A wire network of nine cells at flux 1/10 per square

1 · · ·
2 3 4 5
6 7 8 9

Equal digits mark the unit squares of one cell, and thin wires follow the cells' outlines. With f = 1/10 flux quanta per square, bound the lowest eigenvalue λ of (−i d/ds − a)², where a is the vector potential along a wire and junctions are Kirchhoff. In a superconductor, λ sets the Little–Parks shift of Tc.

Bounds are rounded outwards (lower ones down, upper ones up). Percentages come from the printed bounds.

From the picture's lower left corner, the junctions are at A(0, 2), B(1, 2), C(2, 2), D(3, 2), E(0, 1), F(1, 1), G(2, 1), H(3, 1), I(4, 1), J(1, 0), K(2, 0), L(3, 0). A ring of length P whose flux is δ from an integer costs at least (2πδ/P)². Share out each wire's kinetic energy among rings:

cells enclosed | wires | P | flux | level | share | share×level ≥
1 | AB AB′ | 4 | 1/10 | π²/400 | 1/2 | 0.0123
3 | BC BF CG FG | 4 | 1/10 | π²/400 | 1/10 | 0.0024
6 | EF EJ FJ | 4 | 1/10 | π²/400 | 3/10 | 0.0074
9 | HI HL IL | 4 | 1/10 | π²/400 | 1/10 | 0.0024
1, 2 | AB′ AE BF EF | 6 | 1/5 | π²/225 | 1/10 | 0.0043
2, 6 | AB AE BF EJ FJ | 6 | 1/5 | π²/225 | 1/10 | 0.0043
4, 5 | CD CG DI GH HI | 6 | 1/5 | π²/225 | 3/10 | 0.0131
5, 9 | DH DI HL IL | 6 | 1/5 | π²/225 | 3/10 | 0.0131
8, 9 | GH GK HI IL KL | 6 | 1/5 | π²/225 | 1/5 | 0.0087
2, 6, 7 | AB AE BF EJ FG GK JK | 8 | 3/10 | 9π²/1600 | 1/10 | 0.0055
3, 4, 5 | BC BF CD DI FG GH HI | 8 | 3/10 | 9π²/1600 | 1/5 | 0.0111
5, 8, 9 | DH DI GH GK IL KL | 8 | 3/10 | 9π²/1600 | 1/10 | 0.0055
1, 2, 6, 7 | AB′ AE BF EJ FG GK JK | 10 | 2/5 | 4π²/625 | 1/10 | 0.0063
3, 4, 8, 9 | BC BF CD DH FG GK HI IL KL | 10 | 2/5 | 4π²/625 | 1/10 | 0.0063
1, 2, 3, 6, 7 | AB′ AE BC CG EJ GK JK | 10 | 1/2 | π²/100 | 1/5 | 0.0197
1, 2, 6, 7, 8 | AB′ AE BF EJ FG GH HL JK KL | 12 | 1/2 | π²/144 | 1/10 | 0.0068
2, 3, 4, 7, 8 | AB AE BC CD DH EF FJ HL JK KL | 10 | 1/2 | π²/100 | 3/10 | 0.0296
3, 6, 7, 8, 9 | BC BF CG EF EJ GH HI IL JK KL | 12 | 1/2 | π²/144 | 1/10 | 0.0068
4, 5, 7, 8, 9 | CD CG DI FG FJ IL JK KL | 10 | 1/2 | π²/100 | 1/10 | 0.0098

No wire's shares may exceed 1 in all, and each wire collects share×level from every ring through it. The phase θ is for later.

wire | cells beside it | ℓ | θ = 2πf∫x dy | share used | cost per probability
AB | 1, 2 | 1 | 0 | 1 | 0.0123 + 0.0043 + 0.0055 + 0.0296 = 0.0517
AB′ | 1 | 3 | −π/5 | 1 | 0.0123 + 0.0043 + 0.0063 + 0.0197 + 0.0068 = 0.0494
AE | 2 | 1 | 0 | 1 | 0.0043 + 0.0043 + 0.0055 + 0.0063 + 0.0197 + 0.0068 + 0.0296 = 0.0765
BC | 3 | 1 | 0 | 1 | 0.0024 + 0.0111 + 0.0063 + 0.0197 + 0.0296 + 0.0068 = 0.0759
BF | 2, 3 | 1 | −π/5 | 1 | 0.0024 + 0.0043 + 0.0043 + 0.0055 + 0.0111 + 0.0063 + 0.0063 + 0.0068 + 0.0068 = 0.0538
CD | 4 | 1 | 0 | 1 | 0.0131 + 0.0111 + 0.0063 + 0.0296 + 0.0098 = 0.0699
CG | 3, 4 | 1 | −2π/5 | 4/5 | 0.0024 + 0.0131 + 0.0197 + 0.0068 + 0.0098 = 0.0518
DH | 4, 5 | 1 | −3π/5 | 4/5 | 0.0131 + 0.0055 + 0.0063 + 0.0296 = 0.0545
DI | 5 | 2 | −4π/5 | 1 | 0.0131 + 0.0131 + 0.0111 + 0.0055 + 0.0098 = 0.0526
EF | 2, 6 | 1 | 0 | 4/5 | 0.0074 + 0.0043 + 0.0296 + 0.0068 = 0.0481
EJ | 6 | 2 | 0 | 1 | 0.0074 + 0.0043 + 0.0055 + 0.0063 + 0.0197 + 0.0068 + 0.0068 = 0.0568
FG | 3, 7 | 1 | 0 | 4/5 | 0.0024 + 0.0055 + 0.0111 + 0.0063 + 0.0063 + 0.0068 + 0.0098 = 0.0482
FJ | 6, 7 | 1 | −π/5 | 4/5 | 0.0074 + 0.0043 + 0.0296 + 0.0098 = 0.0511
GH | 4, 8 | 1 | 0 | 1 | 0.0131 + 0.0087 + 0.0111 + 0.0055 + 0.0068 + 0.0068 = 0.0520
GK | 7, 8 | 1 | −2π/5 | 4/5 | 0.0087 + 0.0055 + 0.0055 + 0.0063 + 0.0063 + 0.0197 = 0.0520
HI | 5, 9 | 1 | 0 | 1 | 0.0024 + 0.0131 + 0.0087 + 0.0111 + 0.0063 + 0.0068 = 0.0484
HL | 8, 9 | 1 | −3π/5 | 4/5 | 0.0024 + 0.0131 + 0.0068 + 0.0296 = 0.0519
IL | 9 | 2 | −4π/5 | 1 | 0.0024 + 0.0131 + 0.0087 + 0.0055 + 0.0063 + 0.0068 + 0.0098 = 0.0526
JK | 7 | 1 | 0 | 1 | 0.0055 + 0.0063 + 0.0197 + 0.0068 + 0.0296 + 0.0068 + 0.0098 = 0.0845
KL | 8 | 1 | 0 | 1 | 0.0087 + 0.0055 + 0.0063 + 0.0068 + 0.0296 + 0.0068 + 0.0098 = 0.0735

The cheapest wire bounds the whole, so λ ≥ 0.0481, set by EF. From above, London's trial state has constant modulus. If its phase winds (0, 0, 0, 0, 0, 0, 0, 0, 0) times around the cells, its loop currents 2πj obey Kirchhoff's equations, with lengths as resistances and winding − flux as the source:

4j₁ − j₂ = −1/10
−j₁ + 4j₂ − j₃ − j₆ = −1/10
−j₂ + 4j₃ − j₄ − j₇ = −1/10
−j₃ + 4j₄ − j₅ − j₈ = −1/10
−j₄ + 4j₅ − j₉ = −1/10
−j₂ + 4j₆ − j₇ = −1/10
−j₃ − j₆ + 4j₇ − j₈ = −1/10
−j₄ − j₇ + 4j₈ − j₉ = −1/10
−j₅ − j₈ + 4j₉ = −1/10

Thus j ≈ (−0.04319, −0.07275, −0.08408, −0.08137, −0.06043, −0.06374, −0.08220, −0.08098, −0.06035), and Σj×(right side) ≈ 0.06291. Times 4π², over the total length 25, this gives λ ≤ 0.09935. The windings (0, 0, 1, 0, 0, 0, 0, 0, 0) give the next-lowest value, 0.3541.

Solving on each wire gives an exact count. The levels below k² number Σ⌊kℓ/π⌋ plus the negative pivots of the Hermitian matrix with diagonal Σ cot kℓ and off-diagonals −Σexp(iθ)/sin kℓ.

Here every kℓ is below π, so only the pivots count.

k | pivots, A to L | count
0.3101 | 6.99, 7.40, 7.91, 6.28, 5.42, 7.57, 8.62, 8.90, 3.47, 3.77, 3.63, 0.0035 | 0
0.3102 | 6.98, 7.40, 7.91, 6.28, 5.41, 7.56, 8.62, 8.89, 3.47, 3.76, 3.63, −0.0023 | 1

The count gives 0.096162 ≤ λ ≤ 0.096225. The rings reach 50% of that upper bound, and London's exceeds it by 3.2%.

The three methods at this and other fields:

flux f | rings' bound, best shares | λ | London's bound | windings
1/16 | 0.0202 | 0.0383 to 0.0384 | 0.0389 | (0, 0, 0, 0, 0, 0, 0, 0, 0)
1/10 | 0.0515 | 0.096162 to 0.096225 | 0.0994 | (0, 0, 0, 0, 0, 0, 0, 0, 0)
1/8 | 0.0723 | 0.146 to 0.147 | 0.156 | (0, 0, 0, 0, 0, 0, 0, 0, 0)
3/16 | 0.113 | 0.252 to 0.253 | 0.350 | (0, 0, 0, 0, 0, 0, 0, 0, 0)
1/4 | 0.186 | 0.347 to 0.348 | 0.478 | (0, 0, 1, 0, 0, 0, 0, 0, 0)
3/8 | 0.187 | 0.447 to 0.448 | 0.607 | (0, 1, 0, 1, 0, 0, 1, 0, 0)
1/2 | 0.333 | 0.437 to 0.438 | 0.564 | (0, 1, 0, 1, 0, 0, 1, 0, 1)